Bounds on the magnetization curve of the mixed-spin (1, 1/2) Heisenberg antiferromagnet on the anisotropic kagome lattice, J = (1, 3/4)

Spins 1 (A sites) and 1/2 (B sites) sit on the infinite anisotropic kagome lattice. Its 2D cell has three sites (A, B1, B2), and B1(0,1) is B1 shifted by (0,1) cells. Each cell's six bonds form two symmetry classes:
class 1, J₁ = 1: A–B1, A–B1(0,1), A–B2, A–B2(−1,1) (making a connected net)
class 2, J₂ = 3/4: B1–B2, B1–B2(−1,0) (making chains)
H = Σ J Sᵢ·Sⱼ − h Σ Sᶻᵢ counts each bond once, with ħ = 1. Bound the ground-state energy per site e at every h ≥ 0, and the field h* at which all spins become polarized.

Decimal bounds and ranges are rounded outwards (lower ends down, upper ends up). Gaps and the trial energy's size come from the rounded bounds.

Let c₁, c₂ be the mean of ⟨S·S⟩ over each class, and m that of ⟨Sᶻ⟩, which by site letter is m = (1/3)m(A) + (2/3)m(B). Then e = (4/3)c₁ + (1/2)c₂ − hm. A piece with total spin T has Tᶻ ≤ T, so any rising line under its levels, plotted against T, is an operator inequality in Tᶻ. Averaged over the piece's symmetry copies, it holds for these means in any state. S₁, S₂, … are a piece's spins as listed, and a sum of spins shares its letter with its quantum number.

The bond B1–A has levels −1, 1/2 at T = 1/2, 3/2, so c₁ ≥ max[−1, (3/2)m(A) + (3/2)m(B) − 7/4].
The bond B1–B2 has levels −3/4, 1/4 at T = 0, 1, so c₂ ≥ max[−3/4, 2m(B) − 3/4].
(a) On the triangle {B1, B2, A}, T = S₁+S₂+S₃ gives S₁·S₂ + S₁·S₃ + S₂·S₃ = (1/2)T(T+1) − 7/4. Its lowest level for each T is −7/4, −3/4, 5/4 at T = 0, 1, 2, and Tᶻ averages to m(A) + 2m(B). So
  2c₁ + c₂ ≥ max[−7/4, m(A) + 2m(B) − 7/4, 2m(A) + 4m(B) − 11/4].
(b) On the bow tie {A, B1, B2, B1(0,1), B2(−1,1)}, K = S₂+S₃, L = S₄+S₅, M = K+L and T = S₁+M give S₁·M + S₄·S₅ + S₂·S₃ = (1/2)T(T+1) − (1/2)M(M+1) + (1/2)L(L+1) + (1/2)K(K+1) − 5/2. Its lowest level for each T is −5/2, −5/2, −1/2, 5/2 at T = 0, 1, 2, 3, and Tᶻ averages to m(A) + 4m(B). So
  4c₁ + 2c₂ ≥ max[−5/2, 2m(A) + 8m(B) − 9/2, 3m(A) + 12m(B) − 13/2].

Minimizing e under these, with c₁ ≤ 1/2, c₂ ≤ 1/4, |m(A)| ≤ 1 and |m(B)| ≤ 1/2, gives a broken line:
h | optimal c₁, c₂ | optimal m(A), m(B) | e ≥
0 to 2 | −3/4, 1/4 | 0, 1/4 | −7/8 − (1/6)h
2 to 4 | −1/2, 1/4 | 2/3, 1/6 | −13/24 − (1/3)h
above 4 | 1/2, 1/4 | 1, 1/2 | 19/24 − (2/3)h
As e is concave in h, and its slope is at least −2/3, only the corners need proof, each by a positive combination of the inequalities:
  h = 0: e = (1/6)(−c₂) + (2/3)(2c₁ + c₂) ≥ −1/24 − 5/6 = −7/8
  h = 2: e = (1/6)(−c₂) + (2/3)(2c₁ + c₂ − m(A) − 2m(B)) ≥ −1/24 − 7/6 = −29/24
  h = 4: e = (1/6)(−c₂) + (2/3)(2c₁ + c₂ − 2m(A) − 4m(B)) ≥ −1/24 − 11/6 = −15/8

Trial states give upper bounds. In the cone state the spins have azimuth 0° at A, 180° at B1, 180° at B2 in every cell, and one polar angle θ. So e ≤ −(13/24) sin²θ + (19/24) cos²θ − (2/3)h cos θ, which is least at cos θ = (1/4)h, up to 1.
State 1 has A down and the rest up: c₁ = −1/2, c₂ = 1/4 and m = 0, so e ≤ −13/24.
State 2 has all spins up: c₁ = 1/2, c₂ = 1/4 and m = 2/3, so e ≤ 19/24 − (2/3)h.

The pieces are added one at a time below. Gaps are relative to 0.541, the size of the trial energy at h = 0. The last column is what the inequalities allow once e is at most the trial energy, before that is rounded.
h | e ≥ from bonds | with (a) | with (b) | e ≤ | gap | m over its saturated value
0 | −1.709 | −1.209 | −0.875 | −0.541 (state 1) | 62% | ≤ 0.50
1 | −1.875 | −1.209 | −1.042 | −0.625 (cone) | 77% | ≤ 0.63
2 | −2.042 | −1.209 | −1.209 | −0.875 (cone) | 62% | ≤ 0.75
3 | −2.209 | −1.542 | −1.542 | −1.291 (cone) | 46% | 0.20 to 0.88

Above h = 4 the lower bound equals the polarized state's energy, so h* ≤ 4. The cone is lower than that state up to h = 4. So h* = 4 exactly.